C⁵⁺ beside a point charge of −1 at a separation of 0.4, lowest π state: a lower bound from the local energy, built term by term

An electron moves around two fixed point charges on the z axis: A, of charge 6, at z = −0.2, and B, of charge −1, at z = 0.2. Its distances are a from A and b from B. E is the lowest level with angular momentum 1 about the z axis. In atomic units, without the constant Coulomb energy between A and B,
  H = −∇²/2 + V, with V = 1/b − 6/a.
A large variational calculation gives E ≈ −3.28562 (computed), and the continuum for this symmetry starts at 0. The task is to prove a lower bound without a basis set.

Use the prolate spheroidal coordinates λ = 5(a + b)/2 and μ = 5(a − b)/2, and let p = λ² − μ², so that λ ≥ 1, −1 ≤ μ ≤ 1 and V = 35μ/p − 25λ/p. The lowest state is unique and has no nodes beyond those that its symmetry forces, so it is χ times a function of λ and μ, where χ = x + iy. As ∇²χ = 0, ∇²(χf) = χΔf, where Δf = ∇²f + 2∇χ·∇f/χ. Then
  |∇λ|² = 25(λ² − 1)/p, |∇μ|² = 25(1 − μ²)/p, ∇λ·∇μ = 0, Δλ = 100λ/p, Δμ = −100μ/p.

The local energy of φ = χ exp(−S) is
  W = Hφ/φ = V + ΔS/2 − |∇S|²/2.
For any state ψ of this form, integration by parts gives ⟨ψ|H − W|ψ⟩ = ∫|∇ψ − ψ∇φ/φ|²/2 ≥ 0, so E ≥ inf W (Barta's inequality). Here S must be finite inside the region. It may have cusps, but no kink across a surface, which would add a delta function to W. W is concave in the coefficients of S, so optimizing them is a convex problem with one constraint for each configuration, and only a few constraints are active. Adding a multiple of f to S changes W at the rate Δf/2 − ∇S·∇f. It can raise the best bound by at most its coefficient times the sum of these rates, weighted by the active constraints' Lagrange multipliers. Limits are for ε → 0⁺. Where W diverges, the constraint is that its leading coefficient is not negative, and the rates are those of that coefficient. The rates use the printed coefficients. Multipliers and optimized values are only computed. The multipliers add up to 1, apart from those where W diverges, and negligible ones are left out. “Proved” means that W ≥ the bound, with its denominators cleared, was verified rigorously for all configurations by Bernstein subdivision. Proved bounds are rounded down, and the gaps and their percentages come from the bounds and E as printed.

Start with S = αλ + βμ, for which
  W = −25α²(λ² − 1)/(2p) − 25β²(1 − μ²)/(2p) + 25(2α − 1)λ/p + 5(7 − 10β)μ/p.
With β = 0.68 and α = 0.544, E ≥ −3.71 is proved, which leaves a gap of 0.42 to the computed E.
At the optimum, the active constraints are:
  (1) λ = 1/ε + 1, μ = 0 (far away, in the midplane): W → −25α²/2, multiplier 0.8
  (2) λ = 1, μ = −0.31 (between A and B, 0.14 from A): multiplier 0.2
Constraint (1) lies on λ = 1/ε + 1, where
  W → −25α²/2.

Each new term comes from a scan of simple ones, with constants sized from the variational wave function. Every candidate in turn is added, with all the coefficients roughly optimized, and one is picked by how much of the gap it closes, with a penalty for a long Δf. The other candidates shown are sampled afterwards, favouring those that gain, but leaving out any that beat it or nearly tie. Pairs of the candidates shown are tried too, though some may be skipped. A pair is kept only if it looks clearly better than those tried that include the term picked and have no tiny coefficient. The search also tries dropping a term that it added earlier, or changing any constant in it. These tries are reported only when they are adopted.

Round 1. About 45 candidates are tried for a term γf, including these:
  f = ln(2 + λ), Δf = (100λ/(2 + λ) − 25(λ² − 1)/(2 + λ)²)/p.
  f = ln(2 + λ − μ), Δf = (100(λ + μ)/(2 + λ − μ) + 25(μ² − λ²)/(2 + λ − μ)²)/p.
  f = 1/λ, Δf = −50(1/λ³ + 1/λ)/p.
  f = 1/λ², Δf = −50(3/λ⁴ + 1/λ²)/p.
With all the coefficients optimized again:
  f | rates at (1), (2) | weighted sum | best γ | bound
  ln(2 + λ) | 0, 18 | 3.6 | 0.13 | −3.33
  ln(2 + λ − μ) | 0, 16 | 3.2 | 0.17 | −3.35
  1/λ | 0, −55 | −11 | −0.14 | −3.37
  1/λ² | 0, −110 | −22 | −0.097 | −3.43
Keep ln(2 + λ), so that S = αλ + βμ + γ ln(2 + λ).
With γ = 0.13, β = 0.67 and α = 0.508, E ≥ −3.328 is proved, which leaves a gap of 0.042.
At the optimum, the active constraints are:
  (1) λ = 4.5, μ = −0.31 (0.84 from A): multiplier 0.97
  (2) λ = 1, μ = −0.3 (between A and B, 0.14 from A): multiplier 0.03
Constraint (2) lies on λ = 1, where
  W = −25β²/2 + 25(6α + 2γ − 3)/(3(1 − μ²)) + 5(7 − 10β)μ/(1 − μ²).

Round 2. About 40 candidates are tried for a term δf, including these:
  f = ln(1.5 − μ), Δf = (100μ/(1.5 − μ) − 25(1 − μ²)/(1.5 − μ)²)/p.
  f = ln(4 − μ), Δf = (100μ/(4 − μ) − 25(1 − μ²)/(4 − μ)²)/p.
  f = λ/(2 + λ), Δf = (100λ/(2 + λ) + 50(1 − 3λ²)/(2 + λ)² + 50(λ³ − λ)/(2 + λ)³)/p.
  f = ln(3 + μ), Δf = (25(μ² − 1)/(3 + μ)² − 100μ/(3 + μ))/p.
  f = 1/λ².
With all the coefficients optimized again:
  f | rates at (1), (2) | weighted sum | best δ | bound
  ln(1.5 − μ) | −0.18, −3.7 | −0.29 | −0.050 | −3.313
  ln(4 − μ) | −0.034, −0.61 | −0.051 | −0.64 | −3.296
  λ/(2 + λ) | −0.24, 12 | 0.13 | 0.089 | −3.318
  ln(3 + μ) | −0.071, −1.8 | −0.12 | −0.18 | −3.308
  1/λ² | 0.21, −110 | −3.1 | −0.0098 | −3.318
Keep ln(4 − μ), so that S = αλ + βμ + γ ln(2 + λ) + δ ln(4 − μ).
With δ = −0.64, γ = 0.11, β = 0.53 and α = 0.5067, E ≥ −3.2965 is proved, which leaves a gap of 0.011.
At the optimum, the active constraints are:
  (1) λ = 4.6, μ = −0.4 (0.84 from A): multiplier 0.9792
  (2) λ = 1, μ = −0.38 (between A and B, 0.12 from A): multiplier 0.02
  (3) λ = 4.6, μ = 1 (on the axis, 0.72 from B): multiplier 0.0008
  (4) λ = 1 + ε, μ = 1 (at B): εW → 25α − 25β + 25γ/3 + 25δ/3 + 5, multiplier 0.014
Constraint (3) lies on μ = 1, where
  W = 50γλ/((2 + λ)(λ² − 1)) − 25γ/(2(2 + λ)²) − 5(30β − 10δ − 21)/(3(λ² − 1)) + 25(2α − 1)λ/(λ² − 1) − 25(α + γ/(2 + λ))²/2.

Round 3. About 35 candidates are tried for a term ηf, including these:
  f = 1/λ².
  f = ln(10 + λ² − μ²), Δf = (100(λ² − μ² − λ⁴ + μ⁴)/(10 + λ² − μ²)² − 50(2 − 5λ² − 5μ²)/(10 + λ² − μ²))/p.
  f = λ/(2 + λ).
  f = μ²/(0.2 + μ²), Δf = (50(1 − 5μ²)/(0.2 + μ²) + 50(9μ⁴ − 5μ²)/(0.2 + μ²)² + 200(μ⁴ − μ⁶)/(0.2 + μ²)³)/p.
  f = 1/λ.
  f = ln(20 + λ − μ), Δf = (100(λ + μ)/(20 + λ − μ) + 25(μ² − λ²)/(20 + λ − μ)²)/p.
With all the coefficients optimized again:
  f | rates at (1), (2), (3), (4) | weighted sum | best η | bound
  1/λ² | 0.19, −120, 0.20, −50 | −2.9 | −0.0088 | −3.2887
  ln(10 + λ² − μ²) | −0.79, 8.8, −0.68, 10 | −0.46 | −0.017 | −3.2897
  λ/(2 + λ) | −0.24, 13, −0.25, 5.6 | 0.10 | 0.077 | −3.2888
  μ²/(0.2 + μ²) | −1.5, −35, −0.69, −6.9 | −2.3 | −0.00010 | −3.2960
  1/λ | 0.32, −58, 0.34, −25 | −1.2 | −0.015 | −3.2878
  ln(20 + λ − μ) | −0.0954, 2.46, 0.0117, 2.5 | −0.0092 | −0.22 | −3.2953
Keep 1/λ, so that S = αλ + βμ + γ ln(2 + λ) + δ ln(4 − μ) + η/λ.
With η = −0.015, δ = −0.644, γ = 0.07, β = 0.5287 and α = 0.51121, E ≥ −3.2879 is proved, which leaves a gap of 0.0023.
At the optimum, the active constraints are:
  (1) λ = 5.3, μ = −0.39 (0.98 from A): multiplier 0.6593
  (2) λ = 5.3, μ = 1 (on the axis, 0.86 from B): multiplier 0.18
  (3) λ = 2, μ = −0.4 (0.32 from A): multiplier 0.16
  (4) λ = 2, μ = 1 (on the axis, 0.20 from B): multiplier 0.0007

Round 4. Try other constants in the term ln(2 + λ), written as ln(k + λ):
  k = 0.3: −3.28747
  k = 1: −3.28705
  k = 5: −3.28909
  k = 10: −3.29012
Keep k = 1, so that S = αλ + βμ + γ ln(1 + λ) + δ ln(4 − μ) + η/λ.
With η = −0.006, δ = −0.644, γ = 0.055, β = 0.52879 and α = 0.51235, E ≥ −3.28708 is proved, which leaves a gap of 0.0015.
At the optimum, the active constraints are:
  (1) λ = 5.2, μ = −0.39 (0.96 from A): multiplier 0.6597
  (2) λ = 5.3, μ = 1 (on the axis, 0.86 from B): multiplier 0.18
  (3) λ = 2, μ = −0.39 (0.32 from A): multiplier 0.16
  (4) λ = 2, μ = 1 (on the axis, 0.20 from B): multiplier 0.0003

Round 5. About 35 candidates are tried for a term ζf, including these:
  f = 1/(2 − μ), Δf = (50(1 − μ²)/(2 − μ)³ − 100μ/(2 − μ)²)/p.
  f = 1/(3 + μ), Δf = (100μ/(3 + μ)² + 50(1 − μ²)/(3 + μ)³)/p.
  f = ln(2 + μ), Δf = (25(μ² − 1)/(2 + μ)² − 100μ/(2 + μ))/p.
  f = μ²/(0.2 + μ²).
  f = λμ, Δf = 0.
With all the coefficients optimized again:
  f | rates at (1), (2), (3), (4) | weighted sum | best ζ | bound
  1/(2 − μ) | 0.091, −1.8, 0.64, −17 | −0.17 | −0.010 | −3.28605
  1/(3 + μ) | 0.016, 0.12, 0.11, 1.0 | 0.050 | 0.013 | −3.28646
  ln(2 + μ) | −0.032, −0.62, −0.23, −5.6 | −0.17 | −0.0035 | −3.28651
  μ²/(0.2 + μ²) | −1.2, −0.51, −8.2, −4.6 | −2.2 | −0.00010 | −3.28685
  λμ | 2.2, −13, −3.4, −13 | −1.4 | no gain (meaning under about 1% of what is left to gain)
Keep 1/(2 − μ), so that S = αλ + βμ + γ ln(1 + λ) + δ ln(4 − μ) + η/λ + ζ/(2 − μ).
With ζ = −0.01, η = −0.0055, δ = −0.696, γ = 0.055, β = 0.51885 and α = 0.512225, E ≥ −3.28607 is proved, which leaves a gap of 0.00045.

In all, S = 0.512225λ + 0.51885μ + 0.055 ln(1 + λ) − 0.696 ln(4 − μ) − 0.0055/λ − 0.01/(2 − μ)
gives E ≥ −3.28607. The gap is 0.11% of the first one, and 0.014% of the binding energy. Optimized, all the terms give −3.28605, and leaving out one that was added earlier would give:
  without ln(1 + λ): −3.334
  without ln(4 − μ): −3.3037
  without 1/λ: −3.2885